A spin-4 Bose gas with collision energies 5, 0, 6, 1, 7: bounds for all particle numbers

N bosons of spin f = 4 share one spatial mode, so each has 9 states. With n_F the number of pairs of total spin F = 0, 2, 4, 6, 8,
H = 5 n₀ + 6 n₄ + n₆ + 7 n₈.
Bound the ground-state energy E_N for every N, and the energy per pair e = lim 2E_N/N².

Bounds are rounded outwards (lower ones down, upper ones up). Gaps and percentages come from the printed numbers.

The energy per pair is linear in the fractions x_F of pairs with each F, and any condensate bounds it from above. In one Zeeman state the x_F are squared Clebsch–Gordan coefficients, and the energies are about 7 for |4⟩, 4.2 for |3⟩, 5.158 for |2⟩, 4.032 for |1⟩ and 4.394 for |0⟩. The lowest has x = (0, 50/231, 180/1001, 7/33, 56/143). Among all superpositions of two Zeeman states, the following have the two lowest interior minima. The state √p |3⟩ + √(1 − p) |−2⟩ has (21/5) p² + (3688/715) (1 − p)² + (5173/2145) p(1 − p), which is at most 2.9094 at p = 0.569. The state √p |3⟩ + √(1 − p) |−1⟩ has at most (21/5) p² + 4.03231 (1 − p)² + (500/143) p(1 − p), which is at most 2.9308 at p = 0.482. Varying all 9 amplitudes gives e ≤ 2.8250, with x ≈ (0.00016, 0.20517, 0.10116, 0.43957, 0.25394).

For k = 1, …, 8, the rank-k multipole's square, N + 2 Σ R_k(F) n_F with the 6j symbol R_k(F) = 9{4 4 F; 4 4 k}, isn't negative. So G_k = Σ R_k(F) x_F ≥ −1/(N − 1), which tends to 0. Minimizing over the x_F under such conditions bounds e from below. Start from e ≥ 0 at x₂ = 1, and each time impose the violated one that gains most. Bounds come from the unrounded minima.
1. G₃ = (−770 x₀ − 167 x₂ + 365 x₄ − 119 x₆ + 196 x₈)/770 is −0.217 there. Imposing G₃ ≥ 0 gives e ≥ 1.8834, at x₂ = 365/532 and x₄ = 167/532. In its place, G₁ (which was −0.85) would give 0.9444, G₆ (which was −0.51) would give 0.7096 and G₄ (which was −0.15) would give 0.2931.
2. G₁ = (−20 x₀ − 17 x₂ − 10 x₄ + x₆ + 16 x₈)/20 is −0.740 there. Imposing G₁ ≥ 0 gives e ≥ 2.4405, at x₄ = 28/143, x₆ = 8/11 and x₈ = 1/13. In its place, G₆ (which was −0.24) would give 2.0536 and G₄ (which was −0.18) would give 2.0393.
3. G₂ = (1540 x₀ + 883 x₂ − 230 x₄ − 791 x₆ + 784 x₈)/1540 is −4/11 there. Imposing G₂ ≥ 0 gives e ≥ 2.8166, at x₂ ≈ 0.202, x₄ ≈ 0.103, x₆ ≈ 0.444 and x₈ ≈ 0.251.
All 8 now hold. As Σ x_F = 1,
5 x₀ + 6 x₄ + x₆ + 7 x₈ = 3625/1287 + (1732/195) G₃ + (3743/2145) G₁ + (121/117) G₂ + (1684/143) x₀,
so for every N, (3625/1287) N(N − 1) − (15008/1287) N ≤ 2E_N ≤ 2.8250 N(N − 1).

Unrounded, the best condensate has G₁ ≈ 0, G₂ ≈ 0.0062, G₃ ≈ 0, G₄ ≈ 0.13, G₅ ≈ 0.25, G₆ ≈ 0.025, G₇ ≈ 0.12, G₈ ≈ 0.12. With its energy rounded up to 2.8250, the excess of 0.0084 over 2.8166 comes from the certificate's terms (multiplier times value in the unrounded state), led by (121/117)·0.00619 for G₂ (76%) and (1684/143)·0.000161 for x₀ (23%). The other 1% is rounding.

Any q of the bosons have at least the q-particle ground energy, so that energy per pair also bounds e. It can be taken for the plain H, or after subtracting the best multiples of the G_k.
q | levels | e ≥, plain | e ≥, with G_k | gap | time
2 | 5 | 0.0000 | 2.8166 | 0.59% | <1 ms
3 | 13 | 1.2010 | 2.8166 | 0.59% | 70 ms
4 | 33 | 1.3957 | 2.8166 | 0.59% | 0.1 s
6 | 151 | 1.9564 | 2.8166 | 0.59% | 0.2 s
8 | 526 | 2.1606 | 2.8166 | 0.59% | 1 s
Gaps are shares of 191/45 − 2.8250, the gain over the mean pair energy. So 2.8166 ≤ e ≤ 2.8250. With the energy capped at that upper bound, the linear program proves that the optimal condensate has x₀ ≤ 0.001 and a spin per boson, √(20 G₁), of at most 0.31.

At finite N, the bounds on E_N are:
N | ≥ (same certificate) | ≥ (linear program at this N) | ≤ (diagonalization) | ≤ (condensate)
6 | 7.2 | 11.3 | 29.4 | 42.4
8 | 32.2 | 32.3 | 60.5 | 79.1
9 | 48.9 | 48.9 | 78.3 | 101.7
12 | 115.9 | 115.9 | 158.2 | 186.5
16 | 244.7 | 244.7 | 299.7 | 339.0